Closed-form bounds for o-divinylbenzene in the Hubbard model

The molecule is C₁₀H₁₀, with the SMILES C=Cc1ccccc1C=C. Its 10 carbons, numbered in that order, have one π orbital each, and the 10 bonds are 1–2–…–10 and 3–8. The Hamiltonian is H = −t Σ hᵢⱼ + U Σ nᵢ↑nᵢ↓, where hᵢⱼ = Σσ (c†ᵢσ cⱼσ + h.c.) hops along a bond. Here t = 1 and U = 12, so energies are in units of t.

We bracket E₀, the lowest energy of this finite lattice model with 10 π electrons, from the bond graph and its spectrum. Working figures are rounded, while bounds come from interval arithmetic.

Bounds are rounded outwards (lower ones down, upper ones up), and working figures to the nearest. Gaps and percentages come from the printed bounds.

The graph is bipartite, with the five atoms 1, 3, 5, 7 and 9 on one sublattice and five on the other, so by Lieb's theorem the ground state has spin 0. Its adjacency matrix A has no zero eigenvalues, and the eigenvalues are ±x, where y = x² solves y⁵ − 10y⁴ + 33y³ − 45y² + 24y − 4 = 0. So x = 2.2470, 1.4142 (twice), 0.8019 and 0.5550. Dropping the repulsion gives E₀ ≥ −2Σx ≥ −12.865.

At half filling the repulsion equals 6Σ(nᵢ − 1)². Give each atom all of its repulsion and half of each hop. Its d neighbours act as one orbital with hopping √d/2, so that star's lowest energy is 3 − √(9 + d). With two of degree 1, six of degree 2 and two of degree 3, E₀ ≥ −2×0.1623 − 6×0.3167 − 2×0.4642 = −3.1532.

Langer and Mattis's bound splits H − 30 by spin, into two copies of Tσ + 3Σsᵢ(nᵢσ − ½), where Tσ is one spin's hopping and sᵢ = 2nᵢ,−σ − 1 = ±1 is conserved. With s the diagonal matrix of those signs, each is at least −½tr√(A² + 9 − 3(As + sA)). Changing sign on one sublattice reverses only the last term, so by concavity it can be dropped:
E₀ ≥ 30 − tr√(A² + 9) ≈ 30 − 2(3.7482 + 2×3.3166 + 3.1053 + 3.0509) = −3.0752, and the certified bound is E₀ ≥ −3.076.

For upper bounds, let the two spins fill the negative levels of −A with opposite staggered potentials ±Δ. At Δ = 5.8, with ω = √(x² + Δ²), each eigenvalue ±x contributes −x²/ω to the hopping energy and Δ/ω to the total staggered moment.

x | eigenvalues | ω | x²/ω | Δ/ω
2.2470 | 2 | 6.2200 | 0.8117 | 0.9325
1.4142 | 4 | 5.9699 | 0.3350 | 0.9715
0.8019 | 2 | 5.8552 | 0.1098 | 0.9906
0.5550 | 2 | 5.8265 | 0.0529 | 0.9955

The hopping energy is −3.2888, and the moment per atom is m = 0.97232. Each atom's double occupancy is (1 − mᵢ²)/4, and uneven moments only lower the total, so this spin-density wave's repulsion is at most 30(1 − m²) ≈ 1.6378, and E₀ ≤ −1.650.

A product of singlets puts the six-electron ground state on the hexagon {3, 4, 5, 6, 7, 8} (at most −1.3998) and the two-electron one on 1–2 and 9–10 (6 − √40 = −0.3246 each). The other two bonds average to zero, so E₀ ≤ −2.048.

With the product of singlets, −3.076 ≤ E₀ ≤ −2.048, a gap of 50% of that state's binding energy from separate atoms. The ground state is also a trial state at any other U′, with energy E₀ + (U′ − 12)D, where D = Σ⟨nᵢ↑nᵢ↓⟩. Langer and Mattis's bound is −4.972 at U′ = 6.5 and −1.293 at U′ = 30.5, so (−1.293 + 2.048)/18.5 ≤ D ≤ (−2.048 + 4.972)/5.5. The mean double occupancy D/10 therefore lies between 0.004 and 0.054.